Coupled CH₃ and CD₃ tops in 2-iodopropane

In 2-iodopropane (SMILES CC(C)I), top 1 is a CH₃ on C and top 2 a CD₃ on C. Let φᵢ be top i's angle from the potential's minimum, right-handed about the bond that points out to it. With pᵢ = −i∂/∂φᵢ, yᵢ = 1 − cos 3φᵢ and sᵢ = sin 3φᵢ, the model on the torus is, in cm⁻¹,

H = 5.34p₁² + 2.74p₂² − 0.01p₁p₂ + 752y₁ + 752y₂ + 66y₁y₂ − 78s₁s₂.

The potential was fitted to MP2/def2-TZVP energies of relaxed structures (rms error 10 cm⁻¹), and the kinetic terms come from the moments of inertia; the rounded numbers define H. Each pᵢ is conserved modulo 3. Let E(σ₁,σ₂) be the lowest level with pᵢ ≡ σᵢ, and bound E(0,0), E(1,0), E(0,1), E(1,1) and E(1,−1) well enough to order them. All claims are about this model, not about experiment.

Bounds, including derived ones and the separated tops' levels, are rounded outwards (lower ones down, upper ones up), unless marked ≈. The percentage comes from the printed numbers.

First separate the tops, using −0.01p₁p₂ ≥ −0.005(p₁² + p₂²), 66y₁y₂ ≥ 0 and −78s₁s₂ ≥ −39(s₁² + s₂²). Then H ≥ h₁ + h₂, with h₁ = 5.335p₁² + 752y₁ − 39s₁² and h₂ = 2.735p₂² + 752y₂ − 39s₂². Plane waves with a bounded tail give their two lowest levels from below: h₁ has 125.104 and 370.73 for σ = 0, and 125.104 and 370.73 for σ = ±1; h₂ has 90.022 and 267.82 for σ = 0, and 90.022 and 267.82 for σ = ±1. The sum of the two tops' lowest levels bounds a sector's lowest level. The smaller sum with one top excited, β, bounds its next level.

In every sector the separable bound is 215.126, and β = 392.924.

Against the upper bound E(0,0) ≤ 226.214020 found below, this is 11.1 too low (4.9% of E(0,0), in 400 ms), whereas the product state closest to the last Ritz vector below gives E(0,0) ≤ 226.46, 0.25 higher. Switching on one coupling at a time (uncertified), −0.01p₁p₂ moves the level by −4.6×10⁻⁵ and leaves a slack of 0.15; 66y₁y₂ moves the level by 0.38 and leaves a slack of 0.38; −78s₁s₂ moves the level by −0.25 and leaves a slack of 11.

In waves with pᵢ = σᵢ + 3kᵢ, the diagonal is the kinetic energy plus 1570, and the elements for a step in (p₁, p₂) are −409 for ±(3, 0), −409 for ±(0, 3), 36 for ±(3, 3) and −3 for ±(3, −3). Keep |kᵢ| ≤ M. The Ritz vector's mean and variance, evaluated exactly, go into Temple's inequality with β. In the table it first beats the separable bound at M = 4, where it is 227.288 − 1195.8/(392.924 − 227.288) ≈ 220.07 for E(0,0). Differences between sectors are taken before the levels' bounds are rounded.

M | E(0,0) | E(1,0) − E(0,0) | E(0,1) − E(0,0) | E(1,1) − E(1,−1) | time
1 | no bound | no bound | no bound | no bound | 7 ms
2 | [−40, 281] | [−331, 322] | [−326, 322] | [−342, 342] | 20 ms
3 | [185, 236] | [−53, 51] | [−52, 51] | [−56, 56] | 30 ms
4 | [220.0, 227.3] | [−8, 8] | [−8, 8] | [−9, 9] | 50 ms
5 | [225.57, 226.30] | [−0.8, 0.8] | [−0.9, 0.8] | [−1.0, 1.0] | 80 ms
6 | [226.170, 226.219] | [−0.050, 0.048] | [−0.07, 0.06] | [−0.08, 0.08] | 100 ms
7 | [226.2120, 226.2142] | [−0.0022, 0.0022] | [−0.0034, 0.0023] | [−0.0035, 0.0035] | 100 ms
8 | [226.213959, 226.214025] | [−7×10⁻⁵, 7×10⁻⁵] | [−0.00012, 0.00007] | [−0.00012, 0.00012] | 200 ms
9 | [226.214018, 226.214020] | [−0.9×10⁻⁶, 1.9×10⁻⁶] | [−2.7×10⁻⁶, 1.5×10⁻⁶] | [−2.8×10⁻⁶, 2.8×10⁻⁶] | 200 ms
10 | [226.214019, 226.214020] | [5.12×10⁻⁷, 5.55×10⁻⁷] | [−4.5×10⁻⁸, 2.2×10⁻⁸] | [−4.6×10⁻⁸, 4.6×10⁻⁸] | 300 ms
11 | [226.214019, 226.214020] | [5.3335×10⁻⁷, 5.3381×10⁻⁷] | [−4.8×10⁻¹⁰, 3.1×10⁻¹⁰] | [−6×10⁻¹⁰, 6×10⁻¹⁰] | 500 ms
12 | [226.214019, 226.214020] | [5.3357×10⁻⁷, 5.3359×10⁻⁷] | [5.73×10⁻¹¹, 6.42×10⁻¹¹] | [−5.0×10⁻¹², 5.0×10⁻¹²] | 700 ms
13 | [226.214019, 226.214020] | [5.3358×10⁻⁷, 5.3359×10⁻⁷] | [6.2139×10⁻¹¹, 6.2185×10⁻¹¹] | [−3.4×10⁻¹⁴, 3.4×10⁻¹⁴] | 0.96 s

The sign of E(1,0) − E(0,0) is fixed at M = 10, the sign of E(0,1) − E(0,0) is fixed at M = 12 and the sign of E(1,1) − E(1,−1) stays open. The splitting E(1,0) − E(0,0) is 15.996 to 15.997 kHz. For independent tops the splittings would add; here the mean of E(1,±1) departs from that by an amount in [−4.5×10⁻¹⁴, 4.5×10⁻¹⁴].

Gaps and ratios use the printed bounds unless stated. Intermediate decimals and uncertified values are each rounded from full precision. The conclusions use the row M = 13.